One electron on the bare nuclei of C₂H₄ClFO (SMILES COC(F)Cl)

The 9 nuclei of C₂H₄ClFO are fixed by this idealized Z-matrix, in bohr and degrees:
C1
O2 C1 2.7
C3 O2 2.7 C1 111
F4 C3 2.55 O2 108 C1 −60
Cl5 C3 3.35 O2 109 C1 180
H6 C1 2.05 O2 111 C3 65
H7 C1 2.05 O2 108 C3 −175
H8 C1 2.05 O2 111 C3 −60
H9 C3 2.05 O2 111 C1 60
One nonrelativistic electron in ℝ³ has H = −½Δ − Σ Zᵢ/rᵢ in atomic units. We enclose the deepest levels of this ion, C₂H₄ClFO⁴⁹⁺.

Bounds are rounded outwards (lower ones down, upper ones up). Percentages come from the printed numbers.

Near a nucleus Z, the other 8 attract by Φ + U₁ + U₂ + …, where the multipole Uₗ has the angular mean square (Mₗrˡ)²/(2l+1), so M₁ is the field. Its 1s level should be near e = −Z²/2 − Φ. Distances are shown rounded, but all sums use them unrounded.
F4: Φ = 6/5.10 + 8/4.25 + 6/2.55 + 17/4.87 + 1/4.59 + 1/6.99 + 1/5.85 + 1/3.77 ≈ 9.704, so e ≈ −50.204. The fields, 0.92 from C3, 0.72 from Cl5, 0.44 from O2, 0.23 from C1 and 4 more, combine to M₁ = 2.06; M₂ = 0.480 and M₃ = 0.143.
Cl5: Φ = 6/7.42 + 8/4.94 + 6/3.35 + 9/4.87 + 1/8.10 + 1/8.80 + 1/8.06 + 1/4.46 ≈ 6.654, so e ≈ −151.154. The fields, 0.53 from C3, 0.38 from F4, 0.33 from O2, 0.11 from C1 and 4 more, combine to M₁ = 1.35; M₂ = 0.279 and M₃ = 0.061.

Cutting space into disjoint balls and their exterior, with Neumann conditions, lowers every level. For a nucleus alone in a ball of radius d, the slopes of hydrogen's regular s and p solutions at Zd give floors, in units of Z²: Cl (d = 0.9) has its first two levels above −0.501×289 and −0.126×289; F (d = 1.1) has its first two levels above −0.501×81 and −0.142×81; O (d = 0.6) has no level under −0.509×64; C (d = 0.7) has no level under −0.522×36; H (d = 0.6) has no level under −2.557. In O2's ball the others attract by at most Σ Z/(distance − 0.6) ≈ 2×6/2.1 + 9/3.65 + 17/4.34 + 3×1/3.33 + 1/3.26, which rounds up to 13.4. The exterior's potential is harmonic, so it is lowest on some ball's surface. For each ball, here are that attraction, the floors under its first two levels, and the floor under the potential on its surface.
ball | others | first | second | surface
C1 | 12.7 | −31.5 | – | −21.3
O2 | 13.4 | −46.0 | – | −26.8
C3 | 18.3 | −37.1 | – | −26.9
F4 | 13.8 | −54.4 | −25.4 | −22.0
Cl5 | 8.4 | −153.2 | −44.9 | −27.3
H9 (the worst H) | 15.8 | −18.4 | – | −17.5
So at most 2 levels lie under ρ = −46, set by O2's first level, and the ground energy is at least −153.2, against −1250 for the united atom. The balls tried give no ρ a full hartree above the 1s levels of C and O, so those aren't enclosed.

With that count, Temple's lower bound lies about σ²/(−46 − e) under the energy of a trial function with variance σ². A plain 1s has σ² ≈ M₁²/Z² + 9M₂²/2Z⁴ + 45M₃²/Z⁶. The factor 1 + Σ Uₗ(1/(lZ²) + r/((l+1)Z)), over l ≤ L, cancels those multipoles and gains about 9M₁²/4Z⁴ + 15M₂²/2Z⁶ + 525M₃²/8Z⁸.
F4: σ² ≈ 2.06²/81 + 0.480²/1458 + 0.143²/11810 ≈ 0.053, and with every remainder bounded it is at most 0.053, costing 0.053/4.20 = 0.013. Polarizing gains 0.0015 + 3.3×10⁻⁶ + 3.1×10⁻⁸, and leaves σ² ≤ 0.00024, 1.9×10⁻⁵, 1.6×10⁻⁵ for L = 1, 2, 3.
Cl5: σ² ≈ 1.35²/289 + 0.279²/18560 + 0.061²/536390 ≈ 0.0063, and with every remainder bounded it is at most 0.0063, costing 0.0063/105 = 6.0×10⁻⁵. Polarizing gains 4.9×10⁻⁵ + 2.4×10⁻⁸ + 3.5×10⁻¹¹, and leaves σ² ≤ 4.6×10⁻⁶, 2.6×10⁻⁸, 1.8×10⁻⁸ for L = 1, 2, 3.

Lehmann's method treats the 2 functions together: if (H−λ)(H−ρ) is negative on the span of m of them, m levels lie between λ and ρ. Terms between sites are bounded by Cauchy–Schwarz. This and Ritz's upper bounds take 0.2 s of interval arithmetic. The table has each level's enclosure without polarization, its widths before rounding as L grows, and the best enclosure.
level | near | L=0 | widths at L=1, 2, 3 | best | width/Φ
1 | Cl5 | [−151.154316, −151.154255] | 4×10⁻⁸, 2×10⁻¹⁰, 2×10⁻¹⁰ | [−151.154304107, −151.154304105] | 3×10⁻⁸%
2 | F4 | [−50.217, −50.203] | 6×10⁻⁵, 4×10⁻⁶, 3×10⁻⁶ | [−50.205190, −50.205186] | 4×10⁻⁵%

To more digits F4's e is in [−50.2037276, −50.2037275], so level 2 lies between 0.00145 and 0.00147 below it. The balls' −153.2 was 1.4% too low.